When do the charges 3 and −4 bind the state (0,1,2)?

An electron in ℝ³ has H = −½Δ − 3/r_A + 4/r_B in atomic units, with A and B fixed R apart. In ξ = (r_A+r_B)/R and η = (r_B−r_A)/R, that state has axial angular momentum m = 2, no node in ξ and one node in η. We enclose the critical distance R* beyond which its energy E is negative.

Bounds are rounded outwards (lower ones down, upper ones up). Gaps and percentages come from the printed bounds, and the last table's shares are rounded down.

Far apart it is A's n = 4 parabolic state with n₁ = 0 and n₂ = 1, and E ≈ −9/32 + 4/R + 8/R², whose first two terms cancel at R = 128/9. By scaling, a level once bound stays so as R grows. At zero energy, 2r_Ar_B·H splits into X = −∂(ξ²−1)∂ + 4/(ξ²−1) + Rξ and Y = −∂(1−η²)∂ + 4/(1−η²) − 7Rη. The state is bound exactly when X's lowest eigenvalue α and Y's second β have α + β < 0.
Put κ² = 2R and x = κ(ξ−1). Expand in Laguerre functions, f = x e^(−x/2) Σ cₖLₖ⁽²⁾(x), whose squared norms go as the binomials C(k+2,2). X is the diagonal κ(2k+3) + κ²/2 + ¼, plus D†D with D = x d/dx + ½, minus 2κ/(x+2κ). D†D is a sum of squares, Σ ¼C(k+2,2)[k·cₖ₋₁ − (k+3)cₖ₊₁]². The last term is −1 plus more squares, since f²x/(x+2κ) is the minimum of (f−d)² + xd²/(2κ) over a second series d with coefficients dₖ. On series Σ (2l+1)uₗPₗ⁽²⁾(η) of associated Legendre functions, Y has the form Σ C(l+2,4)[(2l+1)(l²+l−7R)uₗ² + 7R(l+3)(uₗ−uₗ₊₁)²]. Dropping squares lowers every eigenvalue, setting coefficients to zero raises it, and the negative pivots of Gaussian elimination count a form's negative eigenvalues. Forms are shown rounded, but their pivots come from the exact ones.

Take κ = 5.2, so R = 13.52, and drop the squares that reach k ≥ 3 or l ≥ 13. X − 29 leaves a tail ≥ 30.5 and
−0.63c₀² + 29.31c₁² + 121.0c₂² + 0.25(3c₁)² + 0.75(c₀ − 4c₂)² + (c₀ − d₀)² + 3(c₁ − d₁)² + 6(c₂ − d₂)² + 0.2885(d₀ − d₁)² + 1.154(d₁ − d₂)²,
with the pivots 1.29 (d₀), 0.344 (c₀), 4.23 (d₁), 32.4 (c₁), 6.82 (d₂), 106 (c₂), so α ≥ 29. Y + 29 leaves a tail ≥ 116 and this matrix:
l | diagonal | to l+1 | pivot
2 | 175 | −473.2 | 175
3 | 1435 | −2839 | 155
4 | 6615 | −9937 | −45236
5 | 22715 | −26499 | 24898
6 | 64610 | −59623 | 36407
7 | 160650 | −119246 | 63005
8 | 360570 | −218618 | 134878
9 | 746130 | −374774 | 391780
10 | 1444905 | −609008 | 1.09×10⁶
11 | 2647645 | −947346 | 2.31×10⁶
12 | 3.209×10⁶ | – | 2.82×10⁶
With one negative pivot, β ≥ −29, so R* ≥ 13.52.

Take κ = 5.4, so R = 14.58, and zero the coefficients with k ≥ 3 or l ≥ 13. X − 32 leaves the form
−1.97c₀² + 26.49c₁² + 117.8c₂² + 0.25(3c₁)² + 0.75(c₀ − 4c₂)² + 1.5(2c₁)² + 2.5(3c₂)² + (c₀ − d₀)² + 3(c₁ − d₁)² + 6(c₂ − d₂)² + 0.2778(d₀ − d₁)² + 1.111(d₁ − d₂)² + 2.778d₂²,
with the pivots 1.28 (d₀), −1.00 (c₀), 4.38 (d₁), 35.7 (c₁), 9.59 (d₂), 164 (c₂), so α < 32. Y + 32 leaves this matrix:
l | diagonal | to l+1 | pivot
2 | 190 | −510.3 | 190
3 | 1540 | −3062 | 169
4 | 7020 | −10716 | −48307
5 | 23870 | −28577 | 26247
6 | 67340 | −64298 | 36227
7 | 166320 | −128596 | 52200
8 | 371280 | −235759 | 54485
9 | 764940 | −404158 | −255203
10 | 1476090 | −656756 | 2.12×10⁶
11 | 2696980 | −1.022×10⁶ | 2.49×10⁶
12 | 4704700 | – | 4.29×10⁶
With 2 negative pivots, β < −32, so R* < 14.58.

With R tuned, longer cuts close in on R*:
Laguerre terms | Legendre terms | R* ≥ | R* < | gap/R* | time
2 | 3 | 6.75 | none | – | 5 ms
2 | 5 | 10.2 | 21.0 | 77% | 6 ms
2 | 7 | 12.4 | 14.5 | 15% | 6 ms
2 | 9 | 13.75 | 14.07 | 2.3% | 7 ms
3 | 11 | 14.0338 | 14.0382 | 0.031% | 8 ms
4 | 11 | 14.0343 | 14.0381 | 0.027% | 10 ms
6 | 11 | 14.03727 | 14.03779 | 0.0037% | 10 ms
6 | 13 | 14.037659 | 14.037719 | 0.00043% | 10 ms
9 | 13 | 14.0377103 | 14.0377115 | 8.5×10⁻⁶% | 20 ms
The estimate 128/9 was 1.3% too large.

Past 14.0, separation at E < 0 encloses the energy:
R | E | share of −9/32, at least | large-R series
15 | [−0.0137, −0.0136] | 4.8% | 0.0210
18 | [−0.0520, −0.0519] | 18% | −0.0343
22 | [−0.0914, −0.0913] | 32% | −0.0829
28 | [−0.132, −0.131] | 46% | −0.128
42 | [−0.183, −0.182] | 64% | −0.181
70 | [−0.223, −0.222] | 78% | −0.222